Positive kernels for the spin-1 chain with XX couplings (1/2)^(r − 1) and short-range Ising bonds

Each site n ∈ ℤ has a spin Sₙ of length 1 (ħ = 1), and

H = Σₙ Σᵣ J(r) (SˣₙSˣₙ₊ᵣ + SʸₙSʸₙ₊ᵣ) + Σₙ [0.5 SᶻₙSᶻₙ₊₁],

with J(r) = (1/2)^(r − 1) for every r ≥ 1. Bound the ground-state energy per site, e, with no cut-off on the range.

Bounds are rounded outwards (lower ones down, upper ones up), and each term of a lower bound is rounded down. Gaps and percentages come from the printed numbers.

For a block of ℓ adjacent spins with total spin T, let Q(ℓ) = (Tˣ)² + (Tʸ)² ≥ 0. Summed over positions, it holds each pair at distance r < ℓ with weight 2(ℓ − r), and each [(Sˣₙ)² + (Sʸₙ)²] with weight ℓ. Since J = 1, 1/2, 1/4, 1/8, 1/16, 1/32, … is convex, the numbers a(ℓ) = [J(ℓ − 1) − 2J(ℓ) + J(ℓ + 1)]/2 are positive: a(4) = 1/32, a(5) = 1/64, a(6) = 1/128, a(7) = 1/256, …. Per site, the sum of a(ℓ)Q(ℓ) over ℓ ≥ 4 is ½G(0) [(Sˣₙ)² + (Sʸₙ)²] + Σᵣ G(r) [SˣₙSˣₙ₊ᵣ + SʸₙSʸₙ₊ᵣ], where G equals J for r ≥ 3 and continues inwards along a straight line, G(2) = 3/8, G(1) = 1/2 and G(0) = 5/8. G is called a positive kernel because this operator is nonnegative.

Taking that operator out of H leaves J − G = 1/2 at r = 1 and 1/8 at r = 2, the short-range terms, and the self-energy −(5/16) [(Sˣₙ)² + (Sʸₙ)²]. This is the sum of the translates of

K = (1/4) (Sˣ₁Sˣ₂ + Sʸ₁Sʸ₂ + Sˣ₂Sˣ₃ + Sʸ₂Sʸ₃ + Sᶻ₁Sᶻ₂ + Sᶻ₂Sᶻ₃) + (1/8) (Sˣ₁Sˣ₃ + Sʸ₁Sʸ₃) − (5/48) [(Sˣ₁)² + (Sʸ₁)² + (Sˣ₂)² + (Sʸ₂)² + (Sˣ₃)² + (Sʸ₃)²],

and so at least K's lowest level per site. The sectors of K begin at −1.10681 for total Sᶻ = 0 (7 states), −1.091 for ±1 (6), −0.629 for ±2 (3) and 0.1875 for ±3 (1). The lowest is a root of 1152λ³ + 1824λ² + 482λ − 139. So e ≥ −1.1069.

A matrix-product state of bond dimension 24, with blocks of over 49 spins bounded piecewise by Cauchy–Schwarz, gives e ≤ −0.998. It has ⟨Q(4)⟩ = 0.97, ⟨Q(5)⟩ = 1.11, ⟨Q(6)⟩ = 1.03, ⟨Q(7)⟩ = 1.10 and ⟨Q(12)⟩ = 1.10. Its Σ a(ℓ)⟨Q(ℓ)⟩ over 4 ≤ ℓ ≤ 49 is 0.064, which is 59% of the gap from −0.998 down to −1.1069.

Using only blocks with ℓ ≥ 6 gives G(0), …, G(4) ≈ 0.2188, 0.1875, 0.15625, 0.1250, 0.0938, so J − G ≈ 0.8125, 0.3438, 0.1250, 0.0312. Sharing each remaining term unevenly among its copies on five spins gives

K = 0.1 (Sˣ₁Sˣ₂ + Sʸ₁Sʸ₂) + 0.30625 (Sˣ₂Sˣ₃ + Sʸ₂Sʸ₃) + 0.30625 (Sˣ₃Sˣ₄ + Sʸ₃Sʸ₄) + 0.1 (Sˣ₄Sˣ₅ + Sʸ₄Sʸ₅) + 0.08 (Sˣ₁Sˣ₃ + Sʸ₁Sʸ₃) + 0.1838 (Sˣ₂Sˣ₄ + Sʸ₂Sʸ₄) + 0.08 (Sˣ₃Sˣ₅ + Sʸ₃Sʸ₅) + 0.0625 (Sˣ₁Sˣ₄ + Sʸ₁Sʸ₄) + 0.0625 (Sˣ₂Sˣ₅ + Sʸ₂Sʸ₅) + 0.0312 (Sˣ₁Sˣ₅ + Sʸ₁Sʸ₅) + 0.14 Sᶻ₁Sᶻ₂ + 0.11 Sᶻ₂Sᶻ₃ + 0.11 Sᶻ₃Sᶻ₄ + 0.14 Sᶻ₄Sᶻ₅ − 0.05 [(Sˣ₁)² + (Sʸ₁)²] − 0.01 [(Sˣ₂)² + (Sʸ₂)²] + 0.0106 [(Sˣ₃)² + (Sʸ₃)²] − 0.01 [(Sˣ₄)² + (Sʸ₄)²] − 0.05 [(Sˣ₅)² + (Sʸ₅)²].

The lowest sectors of K begin at −1.026 for total Sᶻ = 0, −1.0274 for ±1, −0.837 for ±2 and −0.589 for ±3. So e ≥ −1.0274 − 0.0003 (rounding of the couplings) = −1.0277.

Below, couplings that fit in a cluster are bounded by minimizing over density matrices with equal left and right marginals. The longer ones are each set to their least value, about −1.414 J(r), or absorbed in a kernel that equals J at those distances. It is the straight line, or an optimized one that may hold any squares of weighted sums of 25 adjacent spins. A gap is the distance to −0.998 as a fraction of |e| ≈ 0.998.

spins | ΣJ beyond the cluster | bond by bond | gap | straight line | gap | optimized | gap | its time
3 | 0.50 | −1.874 | 88% | −1.096 | 9.8% | −1.060 | 6.2% | 0.07 s
4 | 0.25 | −1.527 | 53% | −1.090 | 9.2% | −1.057 | 5.9% | 0.1 s
5 | 0.13 | −1.224 | 23% | −1.027 | 2.9% | −1.017 | 1.9% | 0.3 s

Altogether −1.017 ≤ e ≤ −0.998. The lower bound comes from the table's optimized entry for five spins, by a separate certificate that is not printed. On five spins the optimized kernel leaves a gap of 0.019, 12 times smaller than the 0.226 from bounding far bonds one by one. The kernels there, and the uncertified means of SˣₙSˣₙ₊ᵣ + SʸₙSʸₙ₊ᵣ, are:

r | J | straight-line G | optimized G | mean with the optimized G | in the trial state
0 | – | 0.219 | 0.230 | – | –
1 | 1.0 | 0.188 | 0.215 | −0.978 | −0.953
2 | 0.50 | 0.156 | 0.182 | 0.538 | 0.446
3 | 0.25 | 0.125 | 0.143 | −0.473 | −0.273
4 | 0.13 | 0.094 | 0.102 | 0.477 | 0.170